Covering a molecule with small reduced density matrices: the valence electrons of Mg₂⁻ at 4.75 Å

Mg₂⁻, with its nuclei 4.75 Å apart along z. We keep 5 electrons in 8 localized ROHF/cc-pVTZ orbitals of the quartet, and freeze the other 20. Filled in the mean field: 1 = σ(Mg1–Mg2). Half filled: 2 = σ*(Mg1–Mg2), 3 = πx(Mg1–Mg2), 4 = πy(Mg1–Mg2). Empty: 5 = πx*(Mg1–Mg2), 6 = πy*(Mg1–Mg2), 7 = pz(Mg1), 8 = pz(Mg2).

H = Σ h_pq E_pq + ½ Σ (pq|rs)(E_pq E_rs − δ_qr E_ps), where E_pq = a_p†a_q + b_p†b_q, and a and b annihilate up and down electrons. Our bounds are for this finite model, defined by these rounded integrals, with h_pq = h_qp, (pq|rs) = (qp|rs) = (rs|pq) and all others zero. Repulsion integrals under 4 were replaced by their mean field. All energies are in millihartree.
h11 = −758, h22 = −731, h33 = −563, h44 = −563, h55 = −585, h66 = −585, h77 = −610, h88 = −610, h17 = −37, h18 = 37, h27 = −41, h28 = −41, h78 = 34
(11|11) = 190, (11|22) = 187, (11|33) = 157, (11|44) = 157, (11|55) = 179, (11|66) = 179, (11|77) = 187, (11|88) = 187, (22|22) = 190, (22|33) = 154, (22|44) = 154, (22|55) = 179, (22|66) = 179, (22|77) = 183, (22|88) = 183, (33|33) = 148, (33|44) = 136, (33|55) = 159, (33|66) = 147, (33|77) = 153, (33|88) = 153, (44|44) = 148, (44|55) = 147, (44|66) = 159, (44|77) = 153, (44|88) = 153, (55|55) = 182, (55|66) = 166, (55|77) = 171, (55|88) = 171, (66|66) = 182, (66|77) = 171, (66|88) = 171, (77|77) = 260, (77|88) = 128, (88|88) = 260
(12|12) = 80, (13|13) = 23, (14|14) = 23, (15|15) = 25, (16|16) = 25, (17|17) = 30, (18|18) = 30, (23|23) = 16, (24|24) = 16, (25|25) = 32, (26|26) = 32, (27|27) = 30, (28|28) = 30, (34|34) = 6, (35|35) = 53, (36|36) = 5, (37|37) = 6, (38|38) = 6, (45|45) = 5, (46|46) = 53, (47|47) = 6, (48|48) = 6, (56|56) = 8, (57|57) = 8, (58|58) = 8, (67|67) = 8, (68|68) = 8
(11|17) = 10, (11|18) = −10, (11|27) = 13, (11|28) = 13, (22|27) = 6, (22|28) = 6, (33|17) = 9, (33|18) = −9, (33|27) = 10, (33|28) = 10, (44|17) = 9, (44|18) = −9, (44|27) = 10, (44|28) = 10, (55|17) = 5, (55|18) = −5, (55|27) = 9, (55|28) = 9, (66|17) = 5, (66|18) = −5, (66|27) = 9, (66|28) = 9, (77|12) = 67, (77|17) = 13, (77|18) = −8, (77|27) = −6, (77|28) = 28, (77|35) = 48, (77|46) = 48, (88|12) = −67, (88|17) = 8, (88|18) = −13, (88|27) = 28, (88|28) = −6, (88|35) = −48, (88|46) = −48
(12|17) = 4, (12|18) = 4, (12|27) = −20, (12|28) = 20, (12|35) = 59, (12|46) = 59, (13|25) = 26, (13|57) = 4, (13|58) = 4, (14|26) = 26, (14|67) = 4, (14|68) = 4, (15|23) = 20, (16|24) = 20, (17|18) = −5, (17|27) = 25, (17|28) = 5, (18|27) = −5, (18|28) = −25, (27|35) = −14, (27|46) = −14, (28|35) = 14, (28|46) = 14, (34|56) = 6, (35|46) = 43, (36|45) = 5, (37|57) = 6, (38|58) = −6, (47|67) = 6, (48|68) = −6

We want to raise a lower bound on the energy E of the lowest quartet by treating small clusters of orbitals exactly. Which clusters should they be, and how much does it matter that they agree where they overlap? The variational 2-RDM (two-electron reduced density matrix) lower bound, or bootstrap, is a semidefinite program. Its unknowns are the one- and two-body moments (expectation values), and it minimizes ⟨H⟩ under conditions that the true state meets. The moments that it finds, the minimizer, need not be those of any state. They can be taken real, and averaged over spin rotations and the changes of orbitals' signs that leave H unchanged. For an open shell, averaging over rotations makes the program smaller but the bound weaker. We start with the sum rules ⟨N⟩ = 5, ⟨E_pq N⟩ = 5⟨E_pq⟩ and ⟨S²⟩ = 15/4, and with ⟨O†O⟩ ≥ 0 for every O that removes two electrons (the P condition), adds two (Q) or moves one (G). At each step we try several further conditions, and keep the cheapest that gains at least nine tenths as much as the best.

For orbital 1, say, n1 = E11, m1 = 2 − n1, q1 = n1 − 1, S1 is its spin, and s1 and d1 project on single and double occupation. A configuration lists the number of electrons in each orbital. The upper bound comes from a trial state, here the lowest quartet eigenvector, at −1972.585. Its main configurations, with their weights rounded down, are 21110000 66.8%, 12011000 12.7%, 12100100 12.7%, 10211000 0.78%, 10120100 0.78%, 21001100 0.74%. Numbers are computed in floating point unless they are called proved. Proved bounds are rounded outwards. Unproved energies and gains can be off by 1 in their last digit, as we round them so that they add up. Working uses the printed numbers, an expectation value given without working uses the unrounded moments, and a 0 may be a small number rounded.

Step 1. P, Q and G give −2016.729, which leaves a gap of 44.144. We show a few of the moments, rounded, in units of 10⁻³. We mostly pick ones that differ a lot from the trial state's, or that a test below depends on.
moment | meaning | trial state | minimizer
q2 | excess electrons in σ*(Mg1–Mg2) | 222 | 530
q3 | excess electrons in πx(Mg1–Mg2) | −137 | −445
s2 | σ*(Mg1–Mg2) singly occupied | 712 | 183
m1q2 | holes in σ(Mg1–Mg2) times excess electrons in σ*(Mg1–Mg2) | 226 | −287
S2·S3 | spin correlation of σ*(Mg1–Mg2) and πx(Mg1–Mg2) | 174 | 114
E87 | an electron from pz(Mg1) to pz(Mg2) | −11 | −192
E63E54 | electrons from πx(Mg1–Mg2) to πy*(Mg1–Mg2) and from πy(Mg1–Mg2) to πx*(Mg1–Mg2) | −70 | 114
Against the trial state, the minimizer changes the terms of H that move no electrons by −19.41. Among the others, it saves most on moving an electron from pz(Mg1) to pz(Mg2) (−14.10), then two electrons from πx(Mg1–Mg2) and πy(Mg1–Mg2) to πx*(Mg1–Mg2) and πy*(Mg1–Mg2) (−13.50), then two electrons from σ(Mg1–Mg2) and σ*(Mg1–Mg2) to πx(Mg1–Mg2) and πx*(Mg1–Mg2) (−7.45).

Erdahl's T1 condition is ⟨O†O + OO†⟩ ≥ 0 for any sum O of products of three annihilators. The three-body terms cancel. T2 is like T1, but for products of a creator followed by two annihilators. The negative eigenvalues of the whole T1 matrix, over spin orbitals, add up to −1688 in those units, with most weight on products of the orbitals 134 (7%), 234 (6%), 237 (4%) and 238 (4%). Those of T2 add up to −5472, led by 2†13 (4%), 2†14 (4%), 1†23 (4%) and 1†24 (4%).

To find the numbered tests, we scan thousands of simple inequalities at the minimizer, and pick a few that it breaks, favouring short ones with a large estimated gain.

(1) The spin of πx(Mg1–Mg2) can couple to σ*(Mg1–Mg2) only while that holds one electron, and S2·S3 is −¾ in a singlet and ¼ in a triplet. So S2·S3 ≤ ¼ s2.
⟨¼ s2 − S2·S3⟩ = ¼(183) − 114 ≈ −68, which is impossible. The trial state gives 4.1.

(2) An orbital that is empty or doubly occupied acts as a spin ½ (Anderson's pseudospin), which adding a pair flips. W = ¼[(n1 − 1)(n2 − 1) + (E12² + E21²)] is a product of the pseudospins of σ(Mg1–Mg2) and σ*(Mg1–Mg2). It is ¼ or −¾ if neither is singly occupied, and otherwise 0. So W ≤ ¼(1 − s2).
⟨¼(1 − s2) − W⟩ = ⟨¼ − ¼ q2 − ¼ s2 + ¼ m1q2 − ½ E21²⟩ = 250 − ¼(530) − ¼(183) + ¼(−287) − ½(87) = −43.5, which is impossible. The trial state gives 74.

We can ask that a few orbitals have a positive reduced density matrix, with only the electron numbers and spins that the other orbitals can complete. Its higher moments are new unknowns, shared with any other condition on those orbitals.
A condition's cost is its number of Lagrange multipliers: one for an equation or inequality, and r(r + 1)/2 for each spin block with r rows, which makes 6304 for P, Q and G. Its least eigenvalue is that of its matrix at the current minimizer, in the moments' units, with a row for each distinct product of operators. Its gain is the rise in the bound when we add it and solve again. A density matrix has a row for each allowed state. Higher moments are chosen to make the least eigenvalue as large as possible, even where kept conditions share them.
We rank the small sets of orbitals by an estimate of their gain, and try the leading ones and a few others. Once we have kept two sets of four orbitals, we rank only sets of three, and try a set of four only if a test points to it or it was a runner-up in the last step.
condition | cost | least eigenvalue | gain
density matrix of {1,2} | 14 | −161 | 17.728
density matrix of {2,3} | 14 | −34 | 0.844
density matrix of {1,2,3} | 77 | −48 | 17.998
density matrix of {1,2,4} | 77 | −48 | 17.998
density matrix of {1,2,7} | 77 | −48 | 20.072
density matrix of {2,4,7} | 77 | −11 | 1.108
density matrix of {1,2,3,4} | 438 | −16 | 19.204
density matrix of {1,2,7,8} | 438 | −16 | 24.678
We keep the density matrix of {1,2,7,8}, and the gap falls to 19.466.

T2′ extends T2 by letting each of its two squares add its own single annihilators, on any of the same orbitals, to O. Braces limit O to some orbitals. Doublet or quartet limits O to that spin. An independent density matrix keeps its higher moments to itself, which matters only if it has two or more orbitals in common with another. Three-positivity is ⟨O†O⟩ ≥ 0 for every O with terms of degree one and three, with the three-body moments as new unknowns.
How much of that density matrix was needed? Each of these follows from it, and is tried in its place.
condition | cost | least eigenvalue | gain | part of its gain
T1 on {1,2,7,8} | 220 | −31 | 0.721 | 3%
quartet T2 on {1,2,7,8} | 300 | 0.02 | 0.000 | 0%
density matrices of {1,2,7}, {1,2,8}, {1,7,8} and {2,7,8} | 308 | −48 | 21.881 | 89%
independent density matrices of {1,2,7}, {1,2,8}, {1,7,8} and {2,7,8} | 308 | – | 21.284 | 86%
T2′ on {1,2,7,8} | 2928 | −142 | 6.741 | 27%
T1 on {1,2,7,8} plus T2′ on {1,2,7,8} | 3148 | – | 6.741 | 27%
three-positivity on {1,2,7,8} | 5732 | −76 | 8.075 | 33%

Step 2.
moment | meaning | trial state | minimizer
n7 | electrons in pz(Mg1) | 33 | 169
n8 | electrons in pz(Mg2) | 33 | 169
q3 | excess electrons in πx(Mg1–Mg2) | −137 | −235
q4 | excess electrons in πy(Mg1–Mg2) | −137 | −235
E63E54 | electrons from πx(Mg1–Mg2) to πy*(Mg1–Mg2) and from πy(Mg1–Mg2) to πx*(Mg1–Mg2) | −70 | 69

condition | cost | least eigenvalue | gain if independent | gain
density matrix of {1,2,4} | 77 | −1.1 | 0.127 | 0.136
density matrix of {1,3,4} | 77 | −2.3 | – | 0.324
density matrix of {2,3,5} | 77 | −1.4 | – | 0.139
density matrix of {2,3,6} | 77 | −1.2 | – | 0.074
density matrix of {2,4,5} | 77 | −1.2 | – | 0.074
density matrix of {1,2,3,5} | 438 | −1.5 | 2.080 | 2.121
density matrix of {3,4,5,6} | 438 | −0.87 | – | 1.106
We keep the density matrix of {1,2,3,5}, and the gap falls to 17.345.

Step 3.
moment | meaning | trial state | minimizer
d6 | πy*(Mg1–Mg2) doubly occupied | 8 | 33
n6 | electrons in πy*(Mg1–Mg2) | 169 | 154
n7 | electrons in pz(Mg1) | 33 | 135
n8 | electrons in pz(Mg2) | 33 | 135
E63E54 | electrons from πx(Mg1–Mg2) to πy*(Mg1–Mg2) and from πy(Mg1–Mg2) to πx*(Mg1–Mg2) | −70 | 82

The negative eigenvalues of T1 add up to −145, led by 125 (17%), 126 (17%), 116 (10%) and 127 (8%). Those of T2 add up to −1306, led by 6†36 (3%), 3†16 (3%), 6†46 (3%) and 4†16 (2%).

(3) The spin of πx(Mg1–Mg2) can couple to πy*(Mg1–Mg2) only while that holds one electron. So S3·S6 ≤ ¼ s6.
⟨¼ s6 − S3·S6⟩ = ¼(88) − 33 = −11, which is impossible. The trial state gives 3.2.

condition | cost | least eigenvalue | gain if independent | gain
density matrix of {3,6} | 14 | −5.6 | – | 0.264
density matrix of {1,3,4} | 77 | −2.3 | 0.157 | 0.172
density matrix of {1,3,6} | 77 | −1.8 | 0.295 | 0.297
density matrix of {2,3,6} | 77 | −1.8 | 0.276 | 0.299
density matrix of {3,4,6} | 77 | −2.0 | – | 0.565
density matrix of {3,4,8} | 77 | −1.6 | – | 0.064
density matrix of {3,4,5,6} | 438 | −0.97 | 1.270 | 1.342
The last addition has raised the gain of the density matrix of {2,3,6} from 0.074 to 0.299. We keep the density matrix of {3,4,5,6}, and the gap falls to 16.003.

In one more step we solve with 5 conditions, but the one that we would keep narrows the gap by only 1%. We stop without it.

These three additions cost 1314. Leaving out each addition in turn would lose 5.524, 2.357 and 1.342. For comparison, P, Q and G would leave 40.624 with all of T1 at a cost of 15792, or 29.680 with all of T2′ at a cost of 164856.

For the member of the multiplet with Sz = S, which S₊ annihilates, instead of the average over rotations, P, Q and G alone would cost 18200 and leave an energy gap of 8.273.

For the conditions that we kept, the Lagrange multipliers write H as a constant plus terms with nonnegative expectation values (a sum-of-squares certificate, too long to print). Rounding them and the trial state, checking in exact arithmetic and rounding the result outwards proves −1988.588 ≤ E ≤ −1972.585.
Evaluating the certificate in the trial state shows where the remaining gap is, rounded so as to add up: 2.961 in P, 0.697 in Q, 8.232 in G, 2.319 in the density matrix of {1,2,7,8}, 0.856 in the density matrix of {1,2,3,5} and 0.938 in the density matrix of {3,4,5,6}.